Building Bazley's bound for ¹Σ⁺, ³Σ⁺ and ³Π in NBe⁹⁺ at R = 0.3 bohr

Two electrons move in the continuum around fixed nuclei: N and Be are a distance R apart, where R = 0.3. In atomic units Ĥ = h₁ + h₂ + 1/r₁₂, with h = −∇²/2 − 7/r_N − 4/r_Be. Energies omit the nuclear repulsion, 28/0.3 ≈ 93.333. The point group is C∞v, of whose rotations about the z axis only multiples of 45° are used to sort the states. In each of the sectors ¹Σ⁺ (totally symmetric), ³Σ⁺ and ³Π (transforming like x), the levels are E₀ ≤ E₁ ≤ …, with each multiplet counted once. Which configurations carry the lower bound on E₀?

Bounds are rounded outwards (lower ones down, upper ones up). Gaps and percentages come from the printed numbers.

The states of h below −3.1 are counted by the eigenvalues above 1 of its Birman–Schwinger kernel. Expanding that in 1300 Sturmians, with a bound on the rest, shows that eigenvalue number 31 is at most 0.913, so there are only 30: 10×σ + 6×π + 3×δ + φ. Gaussian orbitals |i⟩ approximate those, and 3×π + 3×σ + δ more, marked °, allow for correlation. Bounds on their residuals prove h ≥ Σ eᵢ|i⟩⟨i| − 3.1(1 − P), where P projects on all 41. These are the main ones used below, with their radius about the centre of charge, their mean inverse distance from each kind of centre (which shows where they sit) and their e:

orbital | √⟨r²⟩ | ⟨1/r_N⟩ | ⟨1/r_Be⟩ | e
1σ | 0.240 | 6.90 | 4.00 | −38.578
2σ | 0.422 | 3.34 | 4.22 | −18.570
1π | 0.559 | 2.33 | 2.17 | −13.579
3σ | 0.746 | 2.08 | 1.64 | −11.829
4σ | 1.1 | 1.33 | 1.51 | −7.498
2π | 1.0 | 1.25 | 1.26 | −6.813
3π | 1.3 | 1.10 | 1.05 | −6.263
6σ | 1.5 | 1.01 | 0.87 | −5.683
7σ | 2.1 | 0.73 | 0.79 | −4.080
6π | 2.3 | 0.63 | 0.61 | −3.587
10σ | 2.6 | 0.59 | 0.53 | −3.329
7π° | 1.4 | 1.52 | 1.37 | −1.134
11σ° | 0.87 | 3.47 | 5.82 | 0.102
12σ° | 0.74 | 3.70 | 3.56 | 1.000
13σ° | 0.87 | 6.82 | 2.53 | 1.960
9π° | 0.43 | 5.13 | 3.14 | 17.221

Without repulsion a configuration has its bare energy, the sum of its e. A state with an electron outside P is only known to lie above −38.578 − 3.1 = −41.678, a ceiling on every bound from these orbitals. Bazley's projection restores part of the repulsion: by Cauchy–Schwarz, 1/r₁₂ is at least the operator that is (Q r₁₂ Q)⁻¹ on a set Q of configurations and 0 elsewhere, so that replacement lowers every level. A bound is set either by an eigenvalue of the matrix inside Q or by something left outside. Q starts from the lowest configuration. Each later step adds the lowest one outside if that holds the bound down, and otherwise the one that gains most at that step. The first few give a certificate: with their bare energies D on a diagonal and a rounded matrix M ≥ Q r₁₂ Q, completing squares in D + M⁻¹ − x leaves as many negative ones as there are eigenvalues below x. That is done with the exact M⁻¹ and shown rounded, without terms under 0.0005, and rounding M and x can leave it a little below the table's row for the same configurations. The conclusions use each table's last row, and not these short certificates.

¹Σ⁺ has 13·14/2 (σ⊗σ) + 9·10/2 (π⊗π) + 4·5/2 (δ⊗δ) + 1·2/2 (φ⊗φ) = 147 configurations. From above, 256 correlated Gaussians give −72.8190, which leaves 4.3370 to recover from bare (1σ)².

added to Q | its bare energy | bound set by | E₀ ≥ | recovered
(1σ)² | −38.578 − 38.578 = −77.156 | Q's matrix | −73.829 | 76.7%
1σ 3σ | −38.578 − 11.829 = −50.407 | Q's matrix | −73.733 | 78.9%
1σ 13σ° | −38.578 + 1.960 = −36.618 | Q's matrix | −73.651 | 80.8%
1σ 6σ | −38.578 − 5.683 = −44.261 | Q's matrix | −73.598 | 82.0%
1σ 10σ | −38.578 − 3.329 = −41.907 | Q's matrix | −73.537 | 83.4%
1σ 2σ | −38.578 − 18.570 = −57.148 | Q's matrix | −73.497 | 84.4%
(2σ)² | −18.570 − 18.570 = −37.140 | Q's matrix | −73.464 | 85.1%
all 147 |  | Q's matrix | −73.141 | 92.6%

For the first three, with x = −73.671:

rows of M | rows of M⁻¹, to four decimals | diagonal of D + M⁻¹ − x
0.302  −0.079  −0.054 | 3.4977  0.4466  0.3892 | 0.0127
−0.079  0.712  −0.107 | 0.4466  1.4997  0.3036 | 24.7637
−0.054  −0.107  0.608 | 0.3892  0.3036  1.7327 | 38.7857

The quadratic form is about 38.786(v₃ + 0.010v₁ + 0.008v₂)² + 24.761(v₂ + 0.018v₁)² + 0.0008v₁². Outside Q nothing is below 1σ 2σ at −57.148, so E₀ ≥ −73.671, against the table's −73.651.

³Σ⁺ has 13·12/2 (σ⊗σ) + 9·8/2 (π⊗π) + 4·3/2 (δ⊗δ) = 120 configurations. From above, 256 correlated Gaussians give −54.8383, which leaves 2.3097 to recover from bare 1σ 2σ.

added to Q | its bare energy | bound set by | E₀ ≥ | recovered
1σ 2σ | −38.578 − 18.570 = −57.148 | Q's matrix | −55.153 | 86.4%
1σ 4σ | −38.578 − 7.498 = −46.076 | Q's matrix | −55.114 | 88.1%
1σ 11σ° | −38.578 + 0.102 = −38.476 | Q's matrix | −55.082 | 89.4%
1σ 7σ | −38.578 − 4.080 = −42.658 | Q's matrix | −55.052 | 90.7%
2σ 3σ | −18.570 − 11.829 = −30.399 | Q's matrix | −55.026 | 91.9%
2σ 12σ° | −18.570 + 1.000 = −17.570 | Q's matrix | −55.004 | 92.8%
2σ 6σ | −18.570 − 5.683 = −24.253 | Q's matrix | −54.997 | 93.1%
all 120 |  | Q's matrix | −54.886 | 97.9%

For the first three, with x = −55.086:

rows of M | rows of M⁻¹, to four decimals | diagonal of D + M⁻¹ − x
0.502  −0.106  −0.060 | 2.0714  0.2407  0.2391 | 0.0094
−0.106  1.067  −0.156 | 0.2407  0.9979  0.2513 | 10.0079
−0.060  −0.156  0.677 | 0.2391  0.2513  1.5562 | 18.1662

The quadratic form is about 18.166(v₃ + 0.013v₁ + 0.014v₂)² + 10.004(v₂ + 0.024v₁)² + 0.0007v₁². Outside Q nothing is below 1σ 3σ at −50.407, so E₀ ≥ −55.086, against the table's −55.082.

³Π has 13·9 (σ⊗π) + 9·4 (π⊗δ) + 4·1 (δ⊗φ) = 157 configurations. From above, 256 correlated Gaussians give −50.1666, which leaves 1.9904 to recover from bare 1σ 1π.

added to Q | its bare energy | bound set by | E₀ ≥ | recovered
1σ 1π | −38.578 − 13.579 = −52.157 | Q's matrix | −50.444 | 86.1%
1σ 3π | −38.578 − 6.263 = −44.841 | Q's matrix | −50.393 | 88.6%
1σ 7π° | −38.578 − 1.134 = −39.712 | Q's matrix | −50.371 | 89.7%
1σ 6π | −38.578 − 3.587 = −42.165 | Q's matrix | −50.338 | 91.4%
1σ 9π° | −38.578 + 17.221 = −21.357 | Q's matrix | −50.318 | 92.4%
1π 3σ | −13.579 − 11.829 = −25.408 | Q's matrix | −50.300 | 93.3%
1π 13σ° | −13.579 + 1.960 = −11.619 | Q's matrix | −50.294 | 93.6%
all 157 |  | Q's matrix | −50.194 | 98.6%

For the first three, with x = −50.376:

rows of M | rows of M⁻¹, to four decimals | diagonal of D + M⁻¹ − x
0.585  −0.155  −0.071 | 1.7929  0.2468  0.1490 | 0.0119
−0.155  1.248  −0.202 | 0.2468  0.8579  0.1605 | 6.3929
−0.071  −0.202  1.189 | 0.1490  0.1605  0.8772 | 11.5412

The quadratic form is about 11.541(v₃ + 0.013v₁ + 0.014v₂)² + 6.391(v₂ + 0.038v₁)² + 0.0006v₁². Outside Q nothing is below 1σ 2π at −45.391, so E₀ ≥ −50.376, against the table's −50.371.

Taking out of the full Q every configuration with an orbital of one symmetry lowers the bounds by:

orbitals | ¹Σ⁺ | ³Σ⁺ | ³Π
σ | 4.015 (to bare (1σ)²) | 2.262 (to bare 1σ 2σ) | 1.963 (to bare 1σ 1π)
π | 0.148 | 0.027 | 1.963 (to bare 1σ 1π)
δ | 0.003 | under 0.001 | 0.025
φ | under 0.001 | unused | under 0.001

The full bounds took 21 s. In the vector that attains each (uncertified), the slack comes from the projected repulsion and from replacing h by e. Those two parts reach from the unrounded bound up to that vector's own true energy, and so need not add up to the gap to the Gaussians' upper bound. That gap is also given relative to the ionization energy (the ion's ground energy, from a separate trial function, less this level's upper bound: −38.575 + 72.819 = 34.244 for ¹Σ⁺, −38.575 + 54.838 = 16.263 for ³Σ⁺, −38.575 + 50.166 = 11.591 for ³Π).

sector | leading weights | true − projected repulsion | ⟨h₁ + h₂⟩ − bare | gap
¹Σ⁺ | (1σ)² 0.997, 1σ 3σ 0.00079, 1σ 2σ 0.00055 | 4.2618 − 3.9415 = 0.3203 | 0.0173 | 0.3220 (0.94%)
³Σ⁺ | 1σ 2σ 0.997, 1σ 4σ 0.0010, 1σ 11σ° 0.00034 | 2.2669 − 2.2290 = 0.0379 | 0.0172 | 0.0477 (0.29%)
³Π | 1σ 1π 0.995, 1σ 3π 0.0032, 1σ 7π° 0.00058 | 1.9409 − 1.9174 = 0.0235 | 0.0073 | 0.0274 (0.24%)